Raising a lower bound a few operators at a time: 7 electrons in 6 orbitals of HOCH₂···H···SiH₃ with H1 1.32 Å from C and 1.69 Å from Si

The reacting complex HOCH₂···H···SiH₃, with H1 1.32 Å from C and 1.69 Å from Si, in a straight line. Bond lengths in Å: Si–H9 1.46. We keep 7 electrons in 6 atom-centred combinations of ROHF/6-31G orbitals of the doublet, and freeze the other 28. They are 1 = s(H1), 2 = sp(C), 3 = sp(Si), 4 = sp(Si→H9), 5 = s(H9), 6 = p(O).

Let a_p and b_p remove an up and a down electron from orbital p, and E_pq = a_p†a_q + b_p†b_q. Then H = Σ h_pq E_pq + ½ Σ (pq|rs) (E_pq E_rs − δ_qr E_ps) is defined by these rounded integrals, with h_pq = h_qp and (pq|rs) = (qp|rs) = (rs|pq). Any others are set to zero. That can drop small repulsion integrals, apart from their mean field, which we add to h. With that and the rounding, this H is only a model of the active space. Energies are in millihartree.
h11 = −2180, h22 = −2084, h33 = −1792, h44 = −1761, h55 = −1768, h66 = −2241, h12 = −308, h13 = −280, h14 = −12, h15 = −3, h16 = −7, h23 = 16, h24 = 4, h25 = −5, h26 = 79, h34 = −154, h35 = 3, h36 = 1, h45 = −312
(11|11) = 882, (11|22) = 447, (11|33) = 364, (11|44) = 273, (11|55) = 202, (11|66) = 229, (22|22) = 712, (22|33) = 219, (22|44) = 181, (22|55) = 148, (22|66) = 325, (33|33) = 427, (33|44) = 375, (33|55) = 273, (33|66) = 155, (44|44) = 464, (44|55) = 384, (44|66) = 139, (55|55) = 805, (55|66) = 125, (66|66) = 771
(12|12) = 11, (13|13) = 11, (14|14) = 3, (26|26) = 3, (34|34) = 44, (35|35) = 4, (45|45) = 12
(11|12) = 6, (11|13) = 6, (11|14) = −18, (11|16) = −2, (11|23) = 4, (11|26) = 5, (11|34) = 30, (11|35) = 7, (11|36) = 2, (11|45) = −7, (22|12) = −4, (22|14) = −10, (22|23) = 14, (22|25) = −4, (22|26) = 9, (22|34) = 14, (22|35) = 4, (22|45) = −4, (33|13) = 13, (33|23) = 4, (33|34) = 21, (33|35) = 6, (33|36) = 3, (33|45) = −4, (44|13) = −3, (44|23) = 3, (44|24) = 4, (44|34) = 22, (44|35) = −3, (44|36) = 2, (44|45) = 18, (55|13) = −6, (55|14) = 2, (55|24) = 3, (55|34) = 13, (55|35) = −20, (55|45) = 13, (66|12) = −7, (66|13) = 5, (66|14) = −3, (66|16) = −5, (66|34) = 11, (66|36) = 2, (66|46) = 2
(13|34) = 6, (14|34) = −3, (34|35) = −2, (34|45) = 3, (35|45) = −2

E₀ is the lowest energy of this finite-basis H for 7 electrons with total spin 1/2. ⟨H⟩ is linear in the moments γ_pq = ⟨E_pq⟩ and Γ(pq|rs) = ⟨E_pq E_rs⟩ − δ_qr γ_ps, the spin-free one- and two-electron reduced density matrices (RDMs). As H is real, we can take the state to be real, with γ_pq = γ_qp and Γ(pq|rs) = Γ(rs|pq) = Γ(qp|sr). Minimizing ⟨H⟩ over all values of the moments that meet a chosen set of necessary conditions is a semidefinite program, and gives a lower bound (the variational 2-RDM method, or bootstrap).

Our operators are the excitations E_pq, the triplet excitations M_pq = √6 b_p†a_q, the singlet pairs S_pq = b_q a_p + b_p a_q, the triplet pairs T_pq = √6 a_q a_p, the hole pairs S† and T†, and c_p = √2 a_p and c†. The square roots only clear fractions. Averaging a state over all directions of its spin leaves γ and Γ unchanged, so we always do so, for trial states too. Then γ and Γ determine the averages of our operators' products. Normal ordering gives
⟨S_pq†S_rs⟩ = Γ(pr|qs) + Γ(ps|qr)
For holes, add 2δ_pq w_rs + 2δ_rs w_pq − δ_ps w_rq − δ_rq w_ps to each Γ(pq|rs), where w = δ − γ.

The N-representability conditions that we impose are:
- Sum rules, two for the number of electrons and one for the total spin: Σ γ_pp = 7, Σ_r Γ(pq|rr) = 6γ_pq and Σ Γ(pq|qp) = −12.
- Box bounds: 0 ≤ γ_pp ≤ 2, 0 ≤ Γ(pp|qq) ≤ 4, and any other γ is within ±1 and Γ within ±2.
- ⟨A†A⟩ ≥ 0 for each single operator A above.
- The square O†O has ⟨O†O⟩ ≥ 0 for every real combination O of the operators in a chosen basis, so that their moment matrix ⟨A†B⟩ is positive semidefinite. It has a block for each type of operator, and the constant 1 counts as type E. Complete blocks give the P (S, T), Q (S†, T†) and G (E, M) conditions.

This H is small enough to diagonalize, so we do that first. To make a trial state, we take the main kets of the exact lowest state, and optimize and round their amplitudes. This trial state, which we don't normalize, gives an upper bound. In its kets, pq creates the singlet pair a_p†b_q† + a_q†b_p†, pp creates a_p†b_p†, and a lone p creates a_p†.
ψ = 50|22 45 66 3⟩ + 47|12 45 66 3⟩ + 44|11 45 66 3⟩ + 43|22 55 66 3⟩ + 41|12 55 66 3⟩ − 40|11 45 66 2⟩ + 39|11 55 66 3⟩ + 39|22 44 66 3⟩ − 39|33 45 66 2⟩ − 36|33 55 66 2⟩ − 35|11 55 66 2⟩ + 35|12 44 66 3⟩ + 32|11 44 66 3⟩ − 32|13 45 66 2⟩ − 30|11 44 66 2⟩ − 29|33 44 66 2⟩ − 28|13 55 66 2⟩ + 28|22 45 66 1⟩ + 24|22 55 66 1⟩ − 23|13 44 66 2⟩ − 23|33 45 66 1⟩ + 22|22 44 66 1⟩ − 22|33 55 66 1⟩ − 17|33 44 66 1⟩ − 9|22 33 45 6⟩ − 9|22 33 55 6⟩ − 7|13 22 45 6⟩ − 7|22 33 44 6⟩ − 6|11 22 45 6⟩ − 6|11 22 55 6⟩ − 6|11 26 45 3⟩ − 6|11 26 55 3⟩ − 6|12 44 66 5⟩ − 6|13 22 55 6⟩ + 6|16 22 45 3⟩ + 6|16 22 55 3⟩ − 6|22 33 66 5⟩ − 6|22 44 66 5⟩ − 5|11 22 44 6⟩ − 5|11 26 44 3⟩ − 5|11 44 66 5⟩ + 5|12 55 66 4⟩ − 5|13 22 44 6⟩ + 5|16 22 44 3⟩ + 5|22 55 66 4⟩ + 4|11 55 66 4⟩ − 4|12 33 66 5⟩ + 4|15 44 66 2⟩ + 4|26 33 45 1⟩ + 4|35 44 66 2⟩ − 3|11 25 66 3⟩ − 3|13 22 66 5⟩ − 3|14 55 66 2⟩ − 3|22 33 66 4⟩ + 3|26 33 44 1⟩ + 3|26 33 55 1⟩ − 3|34 55 66 2⟩ + 3|35 44 66 1⟩ + 2|11 23 45 6⟩ + 2|11 23 55 6⟩ − 2|11 24 66 3⟩ − 2|11 33 66 5⟩ + 2|11 34 66 5⟩ − 2|12 33 45 6⟩ − 2|12 33 55 6⟩ − 2|12 33 66 4⟩ + 2|12 34 66 5⟩ − 2|13 22 66 4⟩ − 2|34 55 66 1⟩ − |11 33 45 6⟩ − |12 33 44 6⟩
Its energy is U ≈ −9679.393, and its correlation energy, counted from the determinant of its most occupied natural orbitals, is 34. The orbitals hold 0.97, 1.07, 0.99, 0.94, 1.07 and 1.97 electrons, each rounded separately. By the gap we mean U minus the lower bound, and by a gain or loss a rise or fall of the lower bound. We also solve with complete blocks beforehand, and use that bound and E₀ to judge our progress and decide when to stop.

We start with these operators in the basis:
Complete blocks: E, M
The bound is then −9693.14.

At each step we look for single operators or small groups that would rule out the current minimizer, and shortlist them, mainly by cheap estimates that use ψ. We try each candidate by solving again, and keep the one that raises the bound most per operator. Those that we show or work through are picked afterwards: the winner, and a sample that favours large gains and violations. Choices are made before rounding, and ties or very near ties are broken arbitrarily. Gains, losses and computed bounds follow from the rounded gaps, so a very small gain or loss shows as zero. Moments, matrix entries, weights and other diagnostics are each rounded from unrounded values, so they can disagree in the last digits, or show as zero when small. Numbers are computed in floating point unless they are called proved. Proved bounds are rounded outwards, and the windows between them come from the printed numbers, as do percentages. By the minimizer we mean the optimal moments, taken near their analytic centre if they aren't unique.

The dual solution is a certificate: it writes ⟨H⟩ as the bound plus nonnegative terms, such as weighted squares. A term's slack is its value in ψ, so the slacks add up to the gap and show where the bound, or ψ, falls short. In a tight certificate, an operator's square can therefore have a large weight only if the operator nearly annihilates ψ. A certificate's split into squares isn't unique, so squares that we quote in different places can come from different splits. If a square averages to −v at the minimizer, forcing it up to zero should raise the bound by about kv²/2, where k is its stiffness. A new operator often gains more than that, since it allows other squares too. One extra solve gives the stiffness of every square: 1/k = gᵀ(∇²Φ)⁻¹g, where g is the gradient of that average with respect to the independent moments, and Φ = −μ Σ log det is the interior-point solver's barrier, summed over the blocks and scalar inequalities, at the central path's point with μ = gap/200.

Step 1. The gap is 13.75. We try 14 candidates, and show 7.
The off-diagonal moments that lower the minimizer's energy most, relative to ψ, are Γ(34|34) = −0.09 (0.00 in ψ; coefficient 44 in ⟨H⟩, counting every term with this moment), γ13 = 0.619 (0.615 in ψ; coefficient −560 in ⟨H⟩), γ34 = 0.083 (0.075 in ψ; coefficient −308 in ⟨H⟩) and γ26 = −0.169 (−0.160 in ψ; coefficient 158 in ⟨H⟩).
add | lowest eigenvector of the enlarged matrix | eigenvalue −v | eigenvector's square in ψ | k | kv²/2 | gain
S11, S45, S55 | 0.8 S55 − 0.6 S45 + 0.2 S11 | −0.024 | 0.032 | 460 | 0.13 | 0.07
S12, S22, S33 | 0.7 S22 − 0.6 S12 + 0.4 S33 | −0.037 | 0.061 | 330 | 0.23 | 0.22
S13, S22, S33 | 0.8 S33 − 0.5 S13 + 0.3 S22 | −0.047 | 0.032 | 350 | 0.39 | 0.37
S33, S45, S55 | 0.7 S55 − 0.6 S45 + 0.3 S33 | −0.046 | 0.047 | 910 | 1.0 | 1.10
S11†, S44†, S45† | 0.8 S44† + 0.6 S45† + 0.2 S11† | −0.023 | 0.028 | 690 | 0.18 | 0.15
S12†, S22†, S33† | 0.8 S22† + 0.5 S12† + 0.4 S33† | −0.11 | 0.031 | 330 | 2.0 | 2.01
S13†, S22†, S33† | 0.8 S33† + 0.5 S13† + 0.4 S22† | −0.11 | 0.038 | 340 | 2.1 | 1.60
We keep S12†, S22† and S33†. The operator S12† + 1.1 S22† puts an electron into the bonding combination of s(H1) and sp(C), φ1 + 1.1φ2 (where φ_p is orbital p), which already holds 1.76 electrons. So its square averages to only 0.086 in ψ, against 0.94 for S12† alone. The new certificate has S12† in the square of S22† + 0.68 S12† + 0.32 S33†, with weight 26.

Step 2. The gap is 11.74. We try 24 candidates, and show 8.
The minimizer has Γ(22|22) = 0.383 (0.396 in ψ) and Γ(12|62) = −0.062 (−0.056 in ψ; coefficient 0 in ⟨H⟩). For A = S16†, B = S22†, C = S12† and D = S33†,
⟨A†A⟩ = 2 − γ11 − γ66 + Γ(11|66) + Γ(16|61) = 0.0283
⟨A†B⟩ = 2Γ(12|62) = −0.1241, ⟨B†B⟩ = 4 − 4γ22 + 2Γ(22|22) = 0.503
⟨A†C⟩ = −γ26 + Γ(11|26) + Γ(12|61) = 0.160, ⟨B†C⟩ = −2γ12 + 2Γ(12|22) = −0.655, ⟨C†C⟩ = 2 − γ11 − γ22 + Γ(11|22) + Γ(12|21) = 0.951
⟨A†D⟩ = 2Γ(13|63) = 0.021, ⟨B†D⟩ = 2Γ(23|23) = −0.183, ⟨C†D⟩ = 2Γ(13|23) = 0.031, ⟨D†D⟩ = 4 − 4γ33 + 2Γ(33|33) = 0.50
So O = A + 0.9B + 0.4C + 0.24D has ⟨O†O⟩ = −0.013, against 0.010 in ψ.
Adding S16† would give the enlarged matrix the lowest eigenvalue −0.0070, whose eigenvector's square has stiffness 1500, which suggests a gain of 0.04. It gains 0.07.
Other candidates:
add | eigenvector | −v | in ψ | k | kv²/2 | gain
S33, S45, S55 | 0.7 S55 − 0.6 S45 + 0.3 S33 | −0.044 | 0.048 | 910 | 0.88 | 0.94
S13† | 0.7 S33† + 0.5 S22† + 0.4 S13† + 0.2 S12† | −0.011 | 0.015 | 970 | 0.06 | 0.13
S13†, S45†, S55† | 0.6 S55† + 0.5 S33† + 0.4 S45† + 0.4 S22† + … | −0.14 | 0.032 | 100 | 1.0 | 1.42
S13†, S55† | 0.7 S33† + 0.4 S13† + 0.4 S22† + 0.3 S55† + … | −0.061 | 0.063 | 240 | 0.45 | 0.52
S34† | 0.8 S22† + 0.5 S12† + 0.3 S33† + 0.1 S34† | −0.0060 | 0.0065 | 4100 | 0.07 | 0.10
S44† | 0.8 S22† + 0.5 S12† + 0.3 S33† + 0.1 S44† | −0.012 | 0.023 | 450 | 0.03 | 0.02
S45†, S55† | 0.6 S55† + 0.5 S22† + 0.4 S45† + 0.3 S33† + … | −0.11 | 0.042 | 89 | 0.54 | 1.10
We keep S45† and S55†. The operator S45† + 1.1 S55† puts an electron into the bonding combination of sp(Si→H9) and s(H9), φ4 + 1.1φ5, which already holds 1.98 electrons. So its square averages to only 0.037 in ψ, against 1.2 for S45† alone. The new certificate has S45† in the square of S55† + 0.72 S45† + 0.12 S33† + …, with weight 43, and its cross terms with S45† supply −124 of the coefficient −624 of γ45 in ⟨H⟩.

Step 3. The gap is 10.64. We try 23 candidates, and show 9.
Slack in each block or other part of the certificate, leaving out any that rounds to zero: E 5.2, M 4.8, S† 0.6.
Terms with most slack, taking at most one from each block: the square of E34 + 0.91 E43 − 0.78 E35 + 0.58 E53 + … with weight 36 has 2.0; the square of M13 + 0.9 M21 − 0.75 M22 − 0.64 M11 + … with weight 19 has 1.6; the square of S55† + 0.72 S45† + 0.51 S22† + 0.34 S12† + … with weight 30 has 0.5.
(a) The minimizer has Γ(35|35) = −0.054 (0.00 in ψ; coefficient 4 in ⟨H⟩), Γ(34|35) = 0.035 (0.001 in ψ; coefficient −4 in ⟨H⟩), Γ(55|55) = 0.458 (0.472 in ψ), Γ(33|33) = 0.23, Γ(44|55) = 0.615, Γ(45|54) = 0.593 and Γ(45|55) = 0.526. For O = S55 − 0.9 S45 + 0.3 S33,
⟨O†O⟩ = 2Γ(55|55) + 0.81[Γ(44|55) + Γ(45|54)] + 0.18Γ(33|33) − 3.6Γ(45|55) + 1.2Γ(35|35) − 1.08Γ(34|35) = 0.916 + 0.978 + 0.041 − 1.894 − 0.065 − 0.038 = −0.062, against 0.046 in ψ.
Adding S33, S45 and S55 would give eigenvalue −0.032 and stiffness 1300, so we expect 0.67. They gain 0.82.
(b) The minimizer has Γ(35|35) = −0.05 (0.00 in ψ; coefficient 4 in ⟨H⟩) and Γ(23|23) = −0.091 (−0.069 in ψ; coefficient 0 in ⟨H⟩). For A = S33†, B = S13†, C = S22† and D = S55†,
⟨A†A⟩ = 4 − 4γ33 + 2Γ(33|33) = 0.499
⟨A†B⟩ = −2γ13 + 2Γ(13|33) = −0.631, ⟨B†B⟩ = 2 − γ11 − γ33 + Γ(11|33) + Γ(13|31) = 0.880
⟨A†C⟩ = 2Γ(23|23) = −0.182, ⟨B†C⟩ = 2Γ(12|32) = −0.005, ⟨C†C⟩ = 4 − 4γ22 + 2Γ(22|22) = 0.50
⟨A†D⟩ = 2Γ(35|35) = −0.107, ⟨B†D⟩ = 2Γ(15|35) = −0.03, ⟨C†D⟩ = 2Γ(25|25) = 0.02, ⟨D†D⟩ = 4 − 4γ55 + 2Γ(55|55) = 0.65
So O = A + 0.7B + 0.3C + 0.2D has ⟨O†O⟩ = −0.042, against 0.053 in ψ.
Adding S13† would give eigenvalue −0.033 and stiffness 590, so we expect 0.32. It gains 0.32.
Gains from other candidates: S11†, S13† and S34† → 0.86; S15† → 0.12; S23† → 0.01; S25† → 0.07; S36† → 0.02; S56† → 0.05; T14, T35 and T45 → 0.01.
We keep S13†, which puts a singlet pair into s(H1) and sp(Si).

Step 4. The gap is 10.32. We try 21 candidates, and show 9.
The minimizer has Γ(22|22) = 0.386 (0.396 in ψ) and Γ(12|62) = −0.061 (−0.056 in ψ; coefficient 0 in ⟨H⟩). For A = S16†, B = S22†, C = S12† and D = S33†,
⟨A†A⟩ = 2 − γ11 − γ66 + Γ(11|66) + Γ(16|61) = 0.0282
⟨A†B⟩ = 2Γ(12|62) = −0.1212, ⟨B†B⟩ = 4 − 4γ22 + 2Γ(22|22) = 0.4986
⟨A†C⟩ = −γ26 + Γ(11|26) + Γ(12|61) = 0.1601, ⟨B†C⟩ = −2γ12 + 2Γ(12|22) = −0.6579, ⟨C†C⟩ = 2 − γ11 − γ22 + Γ(11|22) + Γ(12|21) = 0.953
⟨A†D⟩ = 2Γ(13|63) = 0.027, ⟨B†D⟩ = 2Γ(23|23) = −0.172, ⟨C†D⟩ = 2Γ(13|23) = 0.032, ⟨D†D⟩ = 4 − 4γ33 + 2Γ(33|33) = 0.51
So O = A + 0.9B + 0.41C + 0.2D has ⟨O†O⟩ = −0.0056, against 0.0075 in ψ.
Adding S16† would give eigenvalue −0.0040 and stiffness 1200, so we expect 0.01. It gains 0.03.
Other candidates:
add | eigenvector | −v | in ψ | k | kv²/2 | gain
S11, S13, S33 | 0.7 S33 − 0.7 S13 + 0.3 S11 | −0.028 | 0.0071 | 1100 | 0.43 | 0.47
S33, S45, S55 | 0.7 S55 − 0.6 S45 + 0.2 S33 | −0.027 | 0.028 | 1200 | 0.44 | 0.66
S11† | 0.5 S55† + 0.5 S11† + 0.4 S13† + 0.4 S45† + … | −0.022 | 0.010 | 530 | 0.13 | 0.25
S15†, S25† | 0.7 S33† + 0.4 S13† + 0.4 S22† + 0.3 S25† + … | −0.021 | 0.012 | 830 | 0.18 | 0.31
S23† | 0.7 S55† + 0.5 S23† + 0.5 S45† + 0.2 S13† + … | −0.013 | 0.0062 | 480 | 0.04 | 0.07
S34† | 0.7 S33† + 0.5 S13† + 0.4 S22† + 0.2 S34† + … | −0.018 | 0.012 | 2800 | 0.45 | 0.43
S36† | 0.7 S36† + 0.5 S55† + 0.4 S45† + 0.2 S33† + … | −0.0046 | 0.0051 | 2600 | 0.03 | 0.04
S56† | 0.6 S33† + 0.5 S13† + 0.5 S56† + 0.3 S22† + … | −0.0056 | 0.014 | 620 | 0.01 | 0.05
We keep S34†, which puts a singlet pair into sp(Si) and sp(Si→H9).

Step 5. The gap is 9.89. We try 22 candidates, and show 4.
Off the diagonal, the energy is lowered most by γ34 = 0.082 (0.075 in ψ; coefficient −308 in ⟨H⟩), Γ(34|34) = −0.04 (0.00 in ψ; coefficient 44 in ⟨H⟩) and γ13 = 0.6178 (0.6146 in ψ; coefficient −560 in ⟨H⟩).
Gains from some candidates: S33, S45 and S55 → 0.64; S11† → 0.11; S15† → 0.10; S23† and S44† → 0.18.
A larger group can help where its members can't. So when progress is slow, we may also add many of a block's operators at once, and repeatedly drop those that the certificate needs least. Of the groups along the way that are small enough for one step (never over 14) and keep over 15% of the gain that the pruning starts with, we take the one that gains most per operator. Blocks that are hardly violated or lack fewer than four operators are left out. A dash means that the operators added gain too little to be worth pruning, or that pruning left no such group.
block | lowest eigenvalue if complete | missing operators | gain from all | group left by pruning | its gain | per operator
S | −0.12 | 21 | 3.17 | S11, S13, S22, S23, S26, S33, S34, S36, S44, S45 | 2.63 | 0.26
S† | −0.025 | 14 | 1.14 | S11†, S23†, S24† | 0.66 | 0.22
T | −0.0070 | 15 | 0.05 | – | – | –
T† | −0.0030 | 15 | 0.03 | – | – | –
We keep S11, S13, S22, S23, S26, S33, S34, S36, S44 and S45.

Step 6. The gap is 7.26. We try 27 candidates.
Slack by part: E 3.6, M 2.8, S 0.6, S† 0.3.
Terms with most slack: the square of E34 + 0.99 E43 − 0.9 E55 + 0.86 E53 + … with weight 19 has 1.0; the square of M12 + 0.68 M13 − 0.43 M11 + 0.42 M32 + … with weight 32 has 1.0.
Off the diagonal, the energy is lowered most by γ13 = 0.620 (0.615 in ψ; coefficient −560 in ⟨H⟩), γ34 = 0.082 (0.075 in ψ; coefficient −308 in ⟨H⟩), γ26 = −0.171 (−0.160 in ψ; coefficient 158 in ⟨H⟩) and Γ(34|43) = −0.51 (−0.47 in ψ; coefficient 44 in ⟨H⟩).
As a check, we then solve for each operator not yet in block S, with these gains: S12 → 0.16; S14 → 0.17; S15 → 0.12; S16 → 0.01; S24 → 0.09; S25 → 0.06; S35 → 0.02; S46 → 0.01; S55 → 0.06; S56 → 0.00; S66 → 0.02.
And for each not yet in block S†: S11† → 0.01; S14† → 0.05; S15† → 0.10; S16† → 0.02; S23† → 0.03; S24† → 0.10; S25† → 0.07; S26† → 0.03; S35† → 0.02; S36† → 0.02; S44† → 0.06; S46† → 0.05; S56† → 0.04; S66† → 0.03.
The best of these is also the best of our candidates. We keep S14, which takes a singlet pair from s(H1) and sp(Si→H9).

Step 7. The gap is 7.09. We try 27 candidates, and show 5.
Gains from some candidates: S12 → 0.12; S55 → 0.05; S11† → 0.01; S24† → 0.09; T13†, T36† and T45† → 0.00.
We again try pruning whole blocks.
block | lowest eigenvalue if complete | missing operators | gain from all | group left by pruning | its gain | per operator
S | −0.023 | 10 | 0.37 | S12, S55 | 0.21 | 0.11
S† | −0.025 | 14 | 0.91 | S11†, S23†, S24† | 0.39 | 0.13
T | −0.0041 | 15 | 0.01 | – | – | –
T† | −0.012 | 15 | 0.17 | – | – | –
We keep S11†, S23† and S24†.

With 21 operators added, the bound is −9686.09 and the gap is 6.70. We stop here to keep the program small.

To judge what completing one block would gain, we can add up kv²/2 over the negative eigenvectors that it would have at the last minimizer:
block | lowest eigenvalue | Σ kv²/2 | gain
S | −0.030 | 0.28 | 0.47
S† | −0.028 | 0.21 | 0.52
T | −0.0027 | 0.01 | 0.01
T† | −0.0067 | 0.05 | 0.11
Completing every block, which gives all of P, Q and G, would leave a gap of 5.52. Adding the T1 and T2 conditions as well, ⟨O†O + OO†⟩ ≥ 0 for every cubic O, would leave 1.717.

To see which of the first 6 choices still matter, we take each out of the final basis in turn:
operators | gain when added | loss if removed now
S12†, S22†, S33† | 2.01 | 3.62
S45†, S55† | 1.10 | 0.71
S13† | 0.32 | 0.68
S34† | 0.43 | 0.40
S11, S13, S22, S23, S26, S33, S34, S36, S44, S45 | 2.63 | 2.53
S14 | 0.17 | 0.17

The sum-of-squares certificate for the conditions that we chose, rounded to rational numbers and verified in exact arithmetic, proves E₀ ≥ −9686.09. These are some of its main squares:
weight | operator | slack
396 | E55 + 0.53 E44 + 0.24 E33 − 1.52 + … | 0.4
176 | E44 + 0.48 E33 + 0.43 E54 − 1.41 + … | 0.3
71 | S11 − 0.87 S23 − 0.45 S22 − 0.28 S13 + … | 0.3
54 | M21 − 0.86 M12 + 0.77 M11 − 0.65 M22 + … | 0.6
50 | M45 − 0.72 M44 + 0.38 M55 − 0.32 M54 + … | 0.4
20 | M44 + 0.94 M55 − 0.56 M11 − 0.36 M22 + … | 0.5
The sum E44 + E55 counts the electrons in sp(Si→H9) and s(H9) together, and that number fluctuates much less than its parts: its variance is 0.0090 in ψ, against 0.40 for E55 alone.
To see why S23 and S11 go together, note that S23|22 45 66 3⟩ = −0.5 S11|11 45 66 2⟩. These kets have amplitudes 50 and −40 in ψ, so they cancel in S23 − 0.62 S11. Its square averages to 0.056 in ψ, against 0.26 for S23 alone.
The operator M45 + 1.1 M55 puts an electron into the bonding combination of sp(Si→H9) and s(H9), φ4 + 1.1φ5, which already holds 1.98 electrons. So its square averages to only 0.095 in ψ, against 1.4 for M45 alone.

With the trial state, we have proved −9686.09 ≤ E₀ ≤ −9679.39, a window of 6.70, or 20% of ψ's correlation energy. Our earlier diagonalization gave E₀ ≈ −9680.94, so the lower bound is off by 5.15 and the upper by 1.55.